Moment hierarchy for the spin-1/2 Heisenberg model on the frustrated bilayer breathing kagome lattice, J = (1, 0.4, 1, 0.5, 0.5)

Spins 1/2 sit on the infinite frustrated bilayer breathing kagome lattice. Its 2D cell has six sites (A1 to A6), and A4(0,−1) is A4 shifted by (0,−1) cells. Each cell's 27 bonds form five symmetry classes:
class 1, J₁ = 1: A1–A4, A1–A5, A2–A3, A2–A6, A3–A6, A4–A5 (in a layer, making triangles)
class 2, J₂ = 0.4: A1–A4(0,−1), A1–A5(1,−1), A2–A3(0,−1), A2–A6(1,−1), A3–A6(1,0), A4–A5(1,0) (in a layer, making triangles)
class 3, J₃ = 1: A1–A2, A3–A4, A5–A6 (rungs, making dimers)
class 4, J₄ = 0.5: A1–A3, A1–A6, A2–A4, A2–A5, A3–A5, A4–A6 (diagonals between the layers, making hexagons)
class 5, J₅ = 0.5: A1–A3(0,−1), A1–A6(1,−1), A2–A4(0,−1), A2–A5(1,−1), A3–A5(1,0), A4–A6(1,0) (diagonals between the layers, making hexagons)
H = Σ J Sᵢ·Sⱼ counts each bond once, with ħ = 1. Bound the ground-state energy per site, e.

Bounds and proved ranges are rounded outwards (lower ends down, upper ends up), and a tiny safety margin can shift even round values. Gaps and percentages come from the printed numbers.

Let c₁, c₂, c₃, c₄, c₅ be the means of ⟨S·S⟩ over each class. Then e = c₁ + 0.4 c₂ + 0.5 c₃ + 0.5 c₄ + 0.5 c₅. Adding angular momenta shows −c₂ ≥ −1/4 on a bond, 3c₁ ≥ −3/4 on a triangle (A1, A4, A5), 4c₂ + 2c₃ + 4c₅ ≥ −3/2 on a 5-site simplex (A1, A2, A3(0,−1), A4(0,−1), A6(1,−1)) and 4c₁ + 2c₃ + 4c₄ ≥ −3/2 on a 5-site simplex (A1, A2, A3, A5, A6). Multiplying by 0.1, 1/6, 0.125 and 0.125 and summing gives e ≥ −0.5250.

Any state bounds e from above. These repeat a unit along the given cell vectors, perhaps with commuting or disjoint gates on top, so that interval arithmetic can evaluate them on the infinite lattice.
optimized unit | repeated by | e ≤
18 unentangled spins | (1,1) (1,−2) | −0.2125 + 10⁻⁶
18 spins with 81 commuting gates exp(−iθSᶻSᶻ), one a bond, in local axes | (1,1) (1,−2) | −0.375 + 10⁻⁶
two 12-site clusters | (2,−2) (1,1) | −0.4424
two 12-site clusters joined by six 4-site gates | (2,−2) (1,1) | −0.4431

The matrix ⟨P†Q⟩ over any list of operators is positive semidefinite in every state. A ground state averaged over symmetries keeps its energy, so entries can be equated under translations and 12 point operations, and many vanish or coincide by spin symmetries and time reversal. Optimizing over the remaining entries, or moments, is a semidefinite program, whose dual certificate is verified in interval arithmetic. The list is centred on A1, with 1 included, and reach is the sum of an operator's sites' distances from the centre, in bonds. For example, with A1, A4, A4(0,−1) as sites 0 to 2, the matrix's real part, summed over components, includes
P \ Q | S₀ | S₁ | S₂ | iS₀×S₁ | iS₀×S₂
S₀ | 3/4 | c₁ | c₂ | −c₁ | −c₂
S₁ | c₁ | 3/4 | ⟨S₁·S₂⟩ | c₁ | 0
S₂ | c₂ | ⟨S₁·S₂⟩ | 3/4 | 0 | c₂
iS₀×S₁ | −c₁ | c₁ | 0 | 3/8 − (1/2)c₁ | (1/2)⟨S₁·S₂⟩
iS₀×S₂ | −c₂ | 0 | c₂ | (1/2)⟨S₁·S₂⟩ | 3/8 − (1/2)c₂

rung | operators added (how many) | moments | e ≥ | relative gap to −0.4431 | uncertified c₁, c₂, c₃, c₄, c₅ | seconds
1 | Sᵢ to reach 1 (10) | 9 | −0.6376 | 44% | −0.38, 0.75, −0.75, 0.38, −0.75 | <0.1
2 | Sᵢ to reach 2 (26) | 29 | −0.6376 | 44% | −0.38, 0.75, −0.75, 0.38, −0.75 | <0.1
3 | Sᵢ·Sⱼ on bonds to reach 3 (61) | 239 | −0.4779 | 7.9% | −0.25, 0.09, −0.39, 0.09, −0.23 | 0.1
4 | Sᵢ×Sⱼ on bonds to reach 3 (61) | 615 | −0.4584 | 3.5% | −0.23, 0.10, −0.50, 0.12, −0.16 | 0.5
5 | rank-2 SᵢSⱼ on bonds to reach 3 (61) | 615 | −0.4577 | 3.3% | −0.23, 0.09, −0.51, 0.12, −0.15 | 0.4
6 | products of spins two steps apart to reach 2 (96) | 1383 | −0.4548 | 2.6% | −0.22, 0.09, −0.52, 0.12, −0.14 | 2
7 | three-spin products to reach 2 (144) | 1383 | −0.4476 | 1.0% | −0.21, 0.06, −0.56, 0.13, −0.09 | 5
8 | Sᵢ·Sⱼ on bonds to reach 5 (149); Sᵢ×Sⱼ on bonds to reach 4 (85); rank-2 SᵢSⱼ on bonds to reach 4 (85); products of spins two steps apart to reach 3 (240) | 4037 | −0.4467 | 0.81% | −0.21, 0.06, −0.57, 0.13, −0.08 | 42
Rank 2 is the symmetric traceless part of the tensor product, and pairs two steps apart get all three products. Three-spin products live on connected triples, as Sᵢ(Sⱼ·Sₖ) and Sᵢ·(Sⱼ×Sₖ). The levels of a bond require −c₂ ≥ −0.25, but rungs 1 and 2 have −0.75 and −0.75. Rung 3 has −0.09.

Starting from rung 7's −0.4476, each group of operators is either dropped or extended by one shell, and the extensions' gains were used to choose rung 8:
operators | e ≥ if dropped | next reach (how many) | moments | e ≥ if extended
Sᵢ | −0.4494 | 3 (54) | 2027 | −0.4476
Sᵢ·Sⱼ on bonds | −0.4477 | 4 (85) | 1635 | −0.4475
Sᵢ×Sⱼ on bonds | −0.4498 | 4 (85) | 1885 | −0.4475
rank-2 SᵢSⱼ on bonds | −0.4476 | 4 (85) | 2137 | −0.4476
products of spins two steps apart | −0.4483 | 3 (240) | 2567 | −0.4472
three-spin products | −0.4548 | not run | – | –
Dropping three-spin products costs most, 0.0072 or 160% of that rung's gap. Of the extensions that were run, that of products of spins two steps apart gains most, 0.0004 or 8.9% of that rung's gap. Adding Sᵢ·Sⱼ on bonds gained 0.1597 at first, but only 0.0001 of that is lost by dropping them now.

Rung 8 raises the −0.5250 worked out above to −0.4467, with a separate certificate that isn't printed. So −0.4467 ≤ e ≤ −0.4431, which is 0.2306 to 0.2342 below the unentangled state's −0.2125. Diagonalizing 18 sites with periods (1,1) (1,−2) gives an uncertified −0.4465. Minimizing and maximizing a mean under rung 7 and e ≤ −0.4431 bounds it too.
symmetry-averaged mean | rung 8, uncertified | best trial state | proved range
c₁ | −0.211 | −0.207 | −0.237 to −0.173
c₂ | 0.058 | 0.021 | −0.013 to 0.135
c₃ | −0.570 | −0.599 | not run
c₄ | 0.128 | 0.133 | not run
c₅ | −0.077 | −0.023 | −0.189 to 0.000
S·S on A1–A4(−1,0) (2 steps) | −0.016 | not run | −0.092 to 0.056
S·S on A1–A1(0,1) (2 steps) | −0.017 | not run | −0.098 to 0.059
S·S on A1–A1(1,0) (3 steps) | −0.014 | not run | −0.181 to 0.178
S·S on A1–A2(1,0) (3 steps) | 0.011 | not run | not run
S·S on A1–A1(1,1) (4 steps) | 0.029 | not run | not run

At other values of J₅, rung 7 and a state with commuting gates, its repeating unit and angles chosen afresh for each row, give these bounds, beside some of the rung's uncertified means:
J₅ | e ≥ | e ≤ | relative gap | c₅ | S·S on A1–A4(−1,0)
−0.1 | −0.4777 | −0.3892 | 23% | 0.10 | 0.04
0.1 | −0.4585 | −0.3757 | 22% | 0.09 | 0.03
0.3 | −0.4453 | −0.3749 | 19% | 0.04 | 0.02
0.7 | −0.4865 | −0.4029 | 21% | −0.28 | −0.06
0.9 | −0.5517 | −0.4596 | 20% | −0.36 | −0.06
1.3 | −0.7078 | −0.5975 | 18% | −0.41 | −0.06